Branching on symmetry in a 2-RDM bound: 9 electrons in 7 orbitals of FeF(CO)₃

FeF(CO)₃, square planar at the metal. It lies in the yz plane. Bond lengths in Å: C5–O6 1.15. We keep 9 electrons in 7 localized ROHF/6-31G orbitals of the doublet, and freeze the other 68. Filled in the mean field: 1 = π(C5–O6), 2 = πx(C5–O6), 3 = dyz(Fe), 4 = dxy(Fe). Half filled: 5 = d(Fe). Empty: 6 = πx*(C5–O6), 7 = π*(C5–O6).

H = Σ h_pq E_pq + ½ Σ (pq|rs)(E_pq E_rs − δ_qr E_ps), where E_pq = a_p†a_q + b_p†b_q, and a and b annihilate up and down electrons. Our bounds are for this finite model, defined by these rounded integrals, with h_pq = h_qp, (pq|rs) = (qp|rs) = (rs|pq) and all others zero. Repulsion integrals under 3 were replaced by their mean field. All energies are in millihartree.
h11 = −3431, h22 = −3430, h33 = −3997, h44 = −4074, h55 = −4085, h66 = −3061, h77 = −3028, h13 = 27, h17 = 93, h24 = 29, h26 = 94, h37 = 201, h46 = 239, h57 = −12
(11|11) = 639, (11|22) = 581, (11|33) = 201, (11|44) = 202, (11|55) = 193, (11|66) = 477, (11|77) = 511, (22|22) = 632, (22|33) = 201, (22|44) = 205, (22|55) = 194, (22|66) = 510, (22|77) = 477, (33|33) = 717, (33|44) = 682, (33|55) = 697, (33|66) = 281, (33|77) = 281, (44|44) = 754, (44|55) = 746, (44|66) = 292, (44|77) = 280, (55|55) = 821, (55|66) = 278, (55|77) = 268, (66|66) = 548, (66|77) = 507, (77|77) = 556
(12|12) = 27, (13|13) = 4, (16|16) = 13, (17|17) = 141, (24|24) = 5, (26|26) = 143, (27|27) = 13, (34|34) = 26, (35|35) = 29, (37|37) = 31, (45|45) = 21, (46|46) = 40, (67|67) = 23
(11|13) = −5, (11|17) = −119, (11|24) = −6, (11|26) = −104, (11|37) = 48, (11|46) = 49, (22|13) = −4, (22|17) = −99, (22|24) = −7, (22|26) = −119, (22|37) = 43, (22|46) = 54, (33|13) = −13, (33|17) = 46, (33|24) = −11, (33|26) = 45, (33|37) = −97, (33|46) = −100, (33|57) = 3, (44|13) = −12, (44|17) = 44, (44|24) = −13, (44|26) = 48, (44|37) = −90, (44|46) = −115, (44|57) = 3, (55|13) = −13, (55|17) = 42, (55|24) = −14, (55|26) = 45, (55|37) = −96, (55|46) = −117, (55|57) = 4, (66|13) = 9, (66|17) = 14, (66|24) = 12, (66|26) = 21, (66|37) = 38, (66|46) = 49, (77|13) = 12, (77|17) = 26, (77|24) = 11, (77|26) = 16, (77|37) = 47, (77|46) = 44
(12|16) = −9, (12|27) = −8, (12|47) = 3, (12|67) = 17, (13|17) = 18, (13|24) = 3, (13|26) = 14, (13|37) = 6, (13|46) = 6, (16|27) = 13, (16|67) = 4, (17|24) = 17, (17|26) = 115, (24|26) = 21, (24|37) = 6, (24|46) = 7, (27|67) = 4, (34|36) = −6, (34|47) = −5, (34|67) = 3, (35|57) = −7, (36|67) = 4, (37|46) = 31, (45|56) = −5, (47|67) = 4

We want a narrow window on the energy E of the lowest doublet. Does symmetry help more than further positivity conditions? The variational 2-RDM (two-electron reduced density matrix) lower bound, or bootstrap, is a semidefinite program. Its unknowns are the one- and two-body moments (expectation values), and it minimizes ⟨H⟩ under conditions that the true state meets. The moments that it finds, the minimizer, need not be those of any state. They can be taken real, and averaged over spin rotations and the changes of orbitals' signs that leave H unchanged. For an open shell, averaging over rotations makes the program smaller but the bound weaker. We start with the sum rules ⟨N⟩ = 9, ⟨E_pq N⟩ = 9⟨E_pq⟩ and ⟨S²⟩ = ¾, and with ⟨O†O⟩ ≥ 0 for every O that removes two electrons (the P condition), adds two (Q) or moves one (G). Our plan from the start is to branch on a symmetry. In the first step we compare that with some cheap conditions, and then we set a target for the gap. At each later step we try further conditions, going on to larger ones, up to a limit, if none gains much. We shortlist them by their results, and from that list keep the cheapest that meets the target, or else the cheapest that gains at least half as much as the best.

For orbital 1, say, α1 = a1†a1, β1 = b1†b1, α1′ = 1 − α1, n1 = E11, m1 = 2 − n1, q1 = n1 − 1, S1 is its spin, and z1, s1 and d1 project on zero, single and double occupation. A configuration lists the number of electrons in each orbital. The upper bound comes from a trial state, here the lowest doublet eigenvector, at −19505.568. Its main configurations, with their weights rounded down, are 2222100 93.9%, 1122111 2.2%, 2022120 1.3%, 0222102 1.2%, 2211111 0.26%, 1222101 0.17%. Numbers are computed in floating point unless they are called proved. Proved bounds are rounded outwards. Unproved energies and gains can be off by 1 in their last digit, as we round them so that they add up. Working uses the printed numbers, an expectation value given without working uses the unrounded moments, and a 0 may be a small number rounded.

Step 1. P, Q and G give −19522.318, which leaves a gap of 16.750. We show a few of the moments, rounded, in units of 10⁻³. We mostly pick ones that differ a lot from the trial state's, or that a test below depends on.
moment | meaning | trial state | minimizer
m4 | holes in dxy(Fe) | 6 | 97
q5 | excess electrons in d(Fe) | 0 | 78
s5 | d(Fe) singly occupied | 1000 | 921
m4n6 | holes in dxy(Fe) times electrons in πx*(C5–O6) | 9 | 111
S4·S6 | spin correlation of dxy(Fe) and πx*(C5–O6) | −2 | −36
E64 | an electron from dxy(Fe) to πx*(C5–O6) | 27 | 101
E73E64 | electrons from dyz(Fe) to π*(C5–O6) and from dxy(Fe) to πx*(C5–O6) | −99 | −280
Against the trial state, the minimizer changes the terms of H that move no electrons by +28.60. Among the others, it saves most on moving an electron from dxy(Fe) to πx*(C5–O6) (−14.06), then two electrons from dyz(Fe) and dxy(Fe) to πx*(C5–O6) and π*(C5–O6) (−11.19), then an electron from dyz(Fe) to π*(C5–O6) (−8.63).

To find the numbered tests, we scan thousands of simple inequalities at the minimizer, and pick a few that it breaks, favouring short ones with a large estimated gain. For contrast, we sometimes add one that it meets.

(1) An odd number of electrons in πx(C5–O6), dxy(Fe) and πx*(C5–O6) leaves a net spin. With Y = m2 + m4 − n6 − 1 and T = S2 + S4 + S6, Y + 2Tz is odd, so its square is at least 1, and averaging over rotations gives 3Y² + 4T² ≥ 3.
⟨Y²⟩ = ⟨1 − m2 − m4 + 3 n6 + 2 z2 + 2 z4 + 2 d6 + 2 m2m4 − 2 m2n6 − 2 m4n6⟩ = 1000 − 65 − 97 + 3(108) + 2(20) + 2(13) + 2(28) + 2(40) − 2(110) − 2(111) = 922
⟨T²⟩ = ⟨¾ s2 + ¾ s4 + ¾ s6 + 2 S2·S4 + 2 S2·S6 + 2 S4·S6⟩ = ¾(25) + ¾(72) + ¾(52) + 2(2) + 2(−14) + 2(−36) = 15.75
⟨3Y² + 4T² − 3⟩ = 3(922) + 4(15.75) − 3000 = −171, which is impossible. The trial state gives 15.

Erdahl's T1 condition is ⟨O†O + OO†⟩ ≥ 0 for any sum O of products of three annihilators. The three-body terms cancel. T2 is like T1, but for products of a creator followed by two annihilators. Braces limit O to some orbitals. Three sets in braces give the orbitals for each of O's three factors. Doublet or quartet limits O to that spin. We can ask that a few orbitals have a positive reduced density matrix, with only the electron numbers and spins that the other orbitals can complete. Its higher moments are new unknowns, shared with any other condition on those orbitals.
A condition's cost is its number of Lagrange multipliers: one for an equation or inequality, and r(r + 1)/2 for each spin block with r rows, which makes 3724 for P, Q and G. Its least eigenvalue is that of its matrix at the current minimizer, in the moments' units, with a row for each distinct product of operators. Its gain is the rise in the bound when we add it and solve again. A density matrix has a row for each allowed state. Higher moments are chosen to make the least eigenvalue as large as possible, even where kept conditions share them.
To search for good orbitals for a type of condition, we estimate the gains of many choices, solve with up to three of the most promising, and list the best. Other candidates may just take the orbitals of a numbered test. In all we solve with 11 conditions, and list 5.
condition | cost | least eigenvalue | gain
density matrix of {2,4,6} | 104 | −0.60 | 1.361
doublet T2 on {1,3,7}†{2,6}{4,6} | 231 | −7.9 | 0.757
T2 on {1,3,7}†{2,6}{4,6} | 276 | −7.9 | 0.759
quartet T2 on {2,4,5,6} | 300 | −7.9 | 0.572
T1 on {1,2}{4,6}{3,4,6,7} | 355 | −10 | 4.516

Now consider symmetry. Every term of H changes the number of electrons in {2,4,6} by an even amount, so an eigenstate can be taken to have a definite parity there, which is that of the number of singly occupied orbitals.
{2,4,6} is even in the trial state, which requires four inequalities. The minimizer does worst on s2 − s4 + s6 ≥ 0, with ⟨s2 − s4 + s6⟩ = 25 − 72 + 52 = 5, which passes this test.

We can add the density matrix of such a set with both parities, or branch: solve once with only its even states and once with only its odd ones, and take the lower of the two bounds.
orbitals | both parities | even | odd | gain
{2,4,6} | −19520.957 | −19520.252 | −19478.508 | 2.066
As planned, we branch on {2,4,6}, which gains less than the best of the conditions above, even though we put a low cap on their cost. The density matrix with both parities already gives 1.361 of that gain. Adding all of T1 instead would gain 6.454 at a cost of 6958. The odd branch is already above the trial state, so only the even one needs more work, and its gap is 14.684. We set a target of 2. From now on, a density matrix keeps only the states that can occur in that branch.

Step 2.
moment | meaning | trial state | minimizer
s5 | d(Fe) singly occupied | 1000 | 948
z1 | π(C5–O6) empty | 14 | 22
m1m4 | holes in π(C5–O6) times holes in dxy(Fe) | 1 | 44
m4q5 | holes in dxy(Fe) times excess electrons in d(Fe) | 0 | 47
E73E64 | electrons from dyz(Fe) to π*(C5–O6) and from dxy(Fe) to πx*(C5–O6) | −99 | −264

(2) X = m3 + m4 − q5, or 5 less the electrons in dyz(Fe), dxy(Fe) and d(Fe), takes integer values, so X² ≥ X.
⟨X⟩ = ⟨m3 + m4 − q5⟩ = 43 + 52 − 21 = 74
⟨X²⟩ = ⟨1 + m3 + m4 + 2 z3 + 2 z4 − s5 + 2 m3m4 − 2 m3q5 − 2 m4q5⟩ = 1000 + 43 + 52 + 2(4) + 2(8) − 948 + 2(23) − 2(37) − 2(47) = 49
⟨½X(X − 1)⟩ = ½(49) − ½(74) = −12.5, which is impossible. The trial state gives 4.8. Mixing in 12.5/17.3 ≈ 72% of the trial state would repair it, so alone it can close at most that much of the gap.

(3) This tests the spins and occupations of π(C5–O6), dxy(Fe) and π*(C5–O6) with the T2 operators u = b4†a1b7 and v = b4†b1a7, writing (u,v) for ⟨u†v + vu†⟩.
(u,u) = ⟨α1β4′β7 + α1′β4β7′⟩ = ⟨½ m1 − ¼ m1m4 − ¼ m1n7 + ¼ m4n7 + ⅓ S1·S4 − ⅓ S1·S7 − ⅓ S4·S7⟩ = ½(63) − ¼(44) − ¼(106) + ¼(26) + ⅓(−4) − ⅓(−15) − ⅓(−1) = 4.5
(v,v) = ⟨β1β4′α7 + β1′β4α7′⟩ = ⟨½ m1 − ¼ m1m4 − ¼ m1n7 + ¼ m4n7 − ⅓ S1·S4 − ⅓ S1·S7 + ⅓ S4·S7⟩ = ½(63) − ¼(44) − ¼(106) + ¼(26) − ⅓(−4) − ⅓(−15) + ⅓(−1) = 6.5
(u,v) = ⟨−a1†b7†b1a7⟩ = ⟨⅔ S1·S7⟩ = ⅔(−15) = −10
For O = u + v, (O,O) = 4.5 + 6.5 + 2(−10) = −9, which is impossible. The trial state gives 2.4. So alone it can close at most 9/11.4 ≈ 79% of the gap.

(4) W = S1·S7 − S1·S6 vanishes unless π(C5–O6) has an unpaired electron. If only orbital 7 has one too, W ≥ −¾, and if only 6 has, W ≥ −¼. If both have, W is 0 in the quartet and ±½√3 in the doublets. So, rounding down, W ≥ −⅞ s1.
⟨⅞ s1 + S1·S7 − S1·S6⟩ = ⅞(20) + (−15) − 10 = −7.5, which is impossible. The trial state gives 0.8.

T2′ extends T2 by letting each of its two squares add its own single annihilators, on any of the same orbitals, to O.
We solve with 16 conditions, and list 10.
condition | cost | least eigenvalue | gain
(3) alone | 1 | – | 0.836
(2) alone | 1 | – | 1.252
(2) for every choice of orbitals | 35 | – | 1.252
T2 on {1,6} | 39 | −4.9 | 0.135
quartet T2 on {1,3,4,6}†{1,7}{3,7} | 78 | −11 | 2.124
density matrix of {1,6,7} | 101 | −0.82 | 1.074
T2′ on {4,6}†{1}{3,7} | 181 | −11 | 3.124
(4) for every choice of orbitals | 210 | – | 0.416
T1 on {1,2,6,7} | 220 | −10 | 1.350
T1 on {1,2}{4,6}{3,4,6,7} | 355 | −14 | 3.812
We keep quartet T2 on {1,3,4,6}†{1,7}{3,7}, and the gap falls to 12.560.

Step 3.
moment | meaning | trial state | minimizer
m4 | holes in dxy(Fe) | 6 | 45
s5 | d(Fe) singly occupied | 1000 | 958
m1m4 | holes in π(C5–O6) times holes in dxy(Fe) | 1 | 43
q5n7 | excess electrons in d(Fe) times electrons in π*(C5–O6) | 0 | 50
E73E64 | electrons from dyz(Fe) to π*(C5–O6) and from dxy(Fe) to πx*(C5–O6) | −99 | −245

(5) An odd number of electrons in dyz(Fe), dxy(Fe) and π*(C5–O6) leaves a net spin. With Y = m3 + m4 − 2 q5 + n7 − 1 and T = S3 − S4 + S7, Y + 2Tz is odd, so 3Y² + 4T² ≥ 3.
⟨Y²⟩ = ⟨5 − m3 − m4 + 4 q5 − n7 + 2 z3 + 2 z4 − 4 s5 + 2 d7 + 2 m3m4 − 4 m3q5 + 2 m3n7 − 4 m4q5 + 2 m4n7 − 4 q5n7⟩ = 5000 − 40 − 45 + 4(25) − 85 + 2(4) + 2(6) − 4(958) + 2(23) + 2(21) − 4(33) + 2(52) − 4(38) + 2(34) − 4(50) = 894
⟨T²⟩ = ⟨¾ s3 + ¾ s4 + ¾ s7 − 2 S3·S4 + 2 S3·S7 − 2 S4·S7⟩ = ¾(31) + ¾(32) + ¾(40) − 2(1) + 2(−20) − 2(1) ≈ 33
⟨3Y² + 4T² − 3⟩ = 3(894) + 4(33) − 3000 = −186, which is impossible. The trial state gives 63. So alone it can close at most 186/249 ≈ 75% of the gap.

(6) This tests the amplitude for moving two electrons from dyz(Fe) and dxy(Fe) to πx*(C5–O6) and π*(C5–O6) with the T2 operators u = a4†a1a7, v = b3†a1b6 and w = a6†a1a3.
(u,u) = ⟨α1α4′α7 + α1′α4α7′⟩ = ⟨½ m1 − ¼ m1m4 − ¼ m1n7 + ¼ m4n7 − ⅓ S1·S4 + ⅓ S1·S7 − ⅓ S4·S7⟩ = −3, which is already impossible
(v,v) = ⟨α1β3′β6 + α1′β3β6′⟩ = ⟨½ m1 − ¼ m1m3 − ¼ m1n6 + ¼ m3n6 + ⅓ S1·S3 − ⅓ S1·S6 − ⅓ S3·S6⟩ = 19
(w,w) = ⟨α1α3α6′ + α1′α3′α6⟩ = ⟨1 − ½ m1 − ½ m3 − ½ n6 + ¼ m1m3 + ¼ m1n6 + ¼ m3n6 + ⅓ S1·S3 − ⅓ S1·S6 − ⅓ S3·S6⟩ = 922
(u,v) = ⟨a7†b3†b6a4⟩ = ⟨⅙ E34E76 + ⅓ E74E36⟩ = 1
(u,w) = ⟨a6†a7†a4a3⟩ = ⟨⅙ E63E74 − ⅙ E73E64⟩ = 66
(v,w) = ⟨a6†b6†b3a3⟩ = ⟨½ E63²⟩ = 6
For O = 15u − v − w, (O,O) = 225(−3) + 19 + 922 − 30(1) − 30(66) + 2(6) = −1732, which is impossible. The trial state gives 495. So alone it can close at most 1732/2227 ≈ 78% of the gap.

A triangle inequality says that the probabilities of an occupation pattern on three spin orbitals and of its opposite have a nonnegative sum.
We solve with 34 conditions, and list 12. From a long list like this one we also drop some at random, but never the best of all.
condition | cost | least eigenvalue | gain
(6) alone | 1 | – | 0.774
(5) alone | 1 | – | 0.300
(6) with any coefficients | 6 | −7.8 | 0.787
quartet T1 on {1,2,3,4,6,7} | 210 | −4.1 | 0.259
T1 on {1,2}{4,6}{3,4,6,7} | 355 | −7.7 | 2.261
density matrices of {1,2,4}, {1,4,6}, {1,4,7} and {1,5,7} | 403 | −0.97 | 0.900
all triangle inequalities | 728 | −3.0 | 0.139
quartet T2 on {1,2,4,6}†{1,3,6,7}{2,3,6,7} | 820 | −3.3 | 0.515
density matrices of {1,2,4,6} and {1,4,6,7} | 923 | −0.59 | 2.365
T2′ on {1,2,3,4,6,7}†{1,3}{3,7} | 1656 | −13 | 1.391
T1 on {1,2,3,4,6,7} | 2695 | −9.7 | 3.596
T2′ on {1,2,3,4}†{4,6,7}{1,2,4,6,7} | 5322 | −13 | 2.098
We keep T1 on {1,2}{4,6}{3,4,6,7}, and the gap falls to 10.299.

Step 4. The unit is now 10⁻⁴.
moment | meaning | trial state | minimizer
s5 | d(Fe) singly occupied | 10000 | 9706
m1m4 | holes in π(C5–O6) times holes in dxy(Fe) | 5 | 313
m1n7 | holes in π(C5–O6) times electrons in π*(C5–O6) | 798 | 997
S5·S7 | spin correlation of d(Fe) and π*(C5–O6) | −9 | −219
E73E64 | electrons from dyz(Fe) to π*(C5–O6) and from dxy(Fe) to πx*(C5–O6) | −990 | −2158
Against the trial state, the minimizer changes the terms of H that move no electrons by +18.14. Among the others, it saves most on moving two electrons from dyz(Fe) and dxy(Fe) to πx*(C5–O6) and π*(C5–O6) (−7.24), then an electron from dyz(Fe) to π*(C5–O6) (−6.17), then an electron from dxy(Fe) to πx*(C5–O6) (−5.58).

(7) An odd number of electrons in π(C5–O6), dxy(Fe) and π*(C5–O6) leaves a net spin. With Y = m1 − m4 − n7 + 1 and T = S1 − S4 + S7, Y + 2Tz is odd, so 3Y² + 4T² ≥ 3.
⟨Y²⟩ = ⟨1 + 3 m1 − m4 − n7 + 2 z1 + 2 z4 + 2 d7 − 2 m1m4 − 2 m1n7 + 2 m4n7⟩ = 10000 + 3(631) − 313 − 799 + 2(182) + 2(49) + 2(207) − 2(313) − 2(997) + 2(270) = 9577
⟨T²⟩ = ⟨¾ s1 + ¾ s4 + ¾ s7 − 2 S1·S4 + 2 S1·S7 − 2 S4·S7⟩ = ¾(268) + ¾(215) + ¾(384) − 2(61) + 2(−152) − 2(15) ≈ 194
⟨3Y² + 4T² − 3⟩ = 3(9577) + 4(194) − 30000 = −493, which is impossible. The trial state gives 298. So alone it can close at most 493/791 ≈ 62% of the gap.

(8) Let T = S3 + S5 + S7, the spin of dyz(Fe), d(Fe) and π*(C5–O6), and X = s5 − s3 − s7. If just 5 is singly occupied, X = 1 and a spin is left over, so T² ≥ ¾. Otherwise X ≤ 0. So T² ≥ ¾X.
⟨T² − ¾X⟩ = ⟨(3/2) s3 + (3/2) s7 + 2 S3·S5 + 2 S3·S7 + 2 S5·S7⟩ = (3/2)(278) + (3/2)(384) + 2(5) + 2(−165) + 2(−219) = 235, so it holds. The trial state gives 446.

We solve with 13 conditions, and list 11.
condition | cost | least eigenvalue | gain
(7) alone | 1 | – | 0.104
density matrix of {3,5,7} | 104 | −3.6 | 0.517
(7) for every choice of orbitals | 105 | – | 0.111
all triangle inequalities | 728 | −27 | 0.114
T1 on {1,2,3,4,6,7} | 2695 | −57 | 1.335
T1 on {1,2,7}{3,4,6,7}{1,2,3,4,5,6} | 3951 | −76 | 1.193
quartet T2 on {1,2,3,4,5,6,7}†{1,3,4,6,7}{2,3,4,6,7} | 5565 | −60 | 1.416
all of T1 | 6958 | −82 | 1.449
quartet T2 on {1,2,3,4,5,7}†{1,3,4,5,6,7}{2,3,4,5,6,7} | 8001 | −87 | 1.456
T2′ on {1,2,4,6,7} | 10455 | −110 | 2.918
T2 on {1,2,3,4,6}†{1,3,6,7}{1,2,4,6,7} | 14575 | −99 | 2.333
We keep T2′ on {1,2,4,6,7}, and the gap falls to 7.381.

Step 5.
moment | meaning | trial state | minimizer
q5 | excess electrons in d(Fe) | 0 | 319
s5 | d(Fe) singly occupied | 10000 | 9667
m3n7 | holes in dyz(Fe) times electrons in π*(C5–O6) | 67 | 450
E73 | an electron from dyz(Fe) to π*(C5–O6) | 245 | 622
E71² | a pair from π(C5–O6) to π*(C5–O6) | −2161 | −2254

(9) This tests the amplitude for moving a pair from π(C5–O6) to π*(C5–O6) with the T1 operators u = a3a7b7, v = a1b1a3, w = a1a3b7 and x = b1a3a7.
(u,u) = ⟨α3α7β7 + α3′α7′β7′⟩ = ⟨½ m3 + d7 − ½ m3n7⟩ = 115
(v,v) = ⟨α1β1α3 + α1′β1′α3′⟩ = ⟨1 − m1 − ½ m3 + z1 + ½ m1m3⟩ = 9478
(w,w) = ⟨α1α3β7 + α1′α3′β7′⟩ = ⟨½ n7 + ¼ m1m3 − ¼ m1n7 − ¼ m3n7 + ⅓ S1·S3 − ⅓ S1·S7 − ⅓ S3·S7⟩ = 216
(x,x) = ⟨β1α3α7 + β1′α3′α7′⟩ = ⟨½ n7 + ¼ m1m3 − ¼ m1n7 − ¼ m3n7 − ⅓ S1·S3 − ⅓ S1·S7 + ⅓ S3·S7⟩ = 85
(u,v) = ⟨a7†b7†b1a1⟩ = ⟨½ E71²⟩ = −1127
(u,w) = ⟨a7†a1α3′ − a7†a1β7⟩ = ⟨−½ E71n7 + ⅙ E71m3 + ⅙ E73E31⟩ = 69
(u,x) = ⟨−b7†b1α3′ + b7†b1α7⟩ = ⟨½ E71n7 − ⅓ E71m3 + ⅙ E73E31⟩ = −52
(v,w) = ⟨−b7†b1 + b7†b1α1′ + b7†b1α3′⟩ = ⟨−½ E71 + ½ E71m1 + ⅓ E71m3 − ⅙ E73E31⟩ = −244
(v,x) = ⟨a7†a1 − a7†a1β1′ − a7†a1α3′⟩ = ⟨½ E71 − ½ E71m1 − ⅙ E71m3 − ⅙ E73E31⟩ = 227
(w,x) = ⟨−a1†b7†b1a7⟩ = ⟨⅔ S1·S7⟩ = −110
For O = 9u + v − w + x, (O,O) = 81(115) + 9478 + 216 + 85 + 18(−1127) − 18(69) + 18(−52) − 2(−244) + 2(227) − 2(−110) = −2208, which is impossible. The trial state gives 402.

(10) This tests the amplitude for moving a pair from π(C5–O6) to π*(C5–O6) with the T2 operators u = b1†a3a7, v = b1†a1a3 and w = b7†a1a3.
(u,u) = ⟨β1′α3α7 + β1α3′α7′⟩ = ⟨½ m3 − ¼ m1m3 + ¼ m1n7 − ¼ m3n7 + ⅓ S1·S3 + ⅓ S1·S7 + ⅓ S3·S7⟩ = 121
(v,v) = ⟨α1β1′α3 + α1′β1α3′⟩ = ⟨½ m1 − z1 + ⅔ S1·S3⟩ = 186
(w,w) = ⟨α1α3β7′ + α1′α3′β7⟩ = ⟨1 − ½ m1 − ½ m3 − ½ n7 + ¼ m1m3 + ¼ m1n7 + ¼ m3n7 + ⅓ S1·S3 + ⅓ S1·S7 + ⅓ S3·S7⟩ = 9448
(u,v) = ⟨−a7†a1β1′ + a7†a1α3′⟩ = ⟨−½ E71m1 + ⅙ E71m3 + ⅙ E73E31⟩ = 81
(u,w) = ⟨a7†b7†b1a1⟩ = ⟨½ E71²⟩ = −1127
(v,w) = ⟨−b7†b1 + b7†b1α1′ + b7†b1α3′⟩ = ⟨−½ E71 + ½ E71m1 + ⅓ E71m3 − ⅙ E73E31⟩ = −244
For O = 9u − 2v + w, (O,O) = 81(121) + 4(186) + 9448 − 36(81) + 18(−1127) − 4(−244) = −2233, which is impossible. The trial state gives 625.

We solve with 11 conditions, and list 10.
condition | cost | least eigenvalue | gain
(9) with any coefficients | 10 | −27 | 0.163
(9) for every choice of orbitals | 210 | – | 0.160
(10) for every choice of orbitals | 210 | – | 0.109
T2 on {1,3,7} | 423 | −27 | 0.133
T1 on {1,2,4,7}{1,3,6,7}{2,3,4,6,7} | 2421 | −38 | 1.003
all of T1 | 6958 | −76 | 1.168
T2 on {1,2,3,6,7} | 9150 | −82 | 0.760
quartet T2 | 10878 | −54 | 0.579
T2 on {1,2,3,4,6}†{1,3,6,7}{1,2,4,6,7} | 14575 | −50 | 0.473
all of T2′ | 74781 | −212 | 5.434
We keep all of T2′, and the gap falls to 1.947.

That meets the target. Without branching, the same additions and the density matrix of {2,4,6} with both parities would leave 2.221. For comparison, the even branch would leave 9.149 with all of T1 at a cost of 6958, or 2.211 with all of T2′ at a cost of 74781.

For the member of the multiplet with Sz = S, which S₊ annihilates, instead of the average over rotations, P, Q and G alone would cost 10675 and leave an energy gap of 13.154.

For the conditions that we kept, the Lagrange multipliers write H as a constant plus terms with nonnegative expectation values (a sum-of-squares certificate, too long to print). Rounding them and the trial state, checking in exact arithmetic and rounding the result outwards proves that the odd branch is at least −19478.508, and that −19507.516 ≤ E ≤ −19505.568.
Evaluating the certificate in the trial state shows where the remaining gap is, rounded so as to add up: 0.048 in P, 0.127 in Q, 0.370 in G, 0.045 in the density matrix of {2,4,6}, 0.113 in T1 on {1,2}{4,6}{3,4,6,7} and 1.244 in all of T2′. The other conditions have under 0.001 each.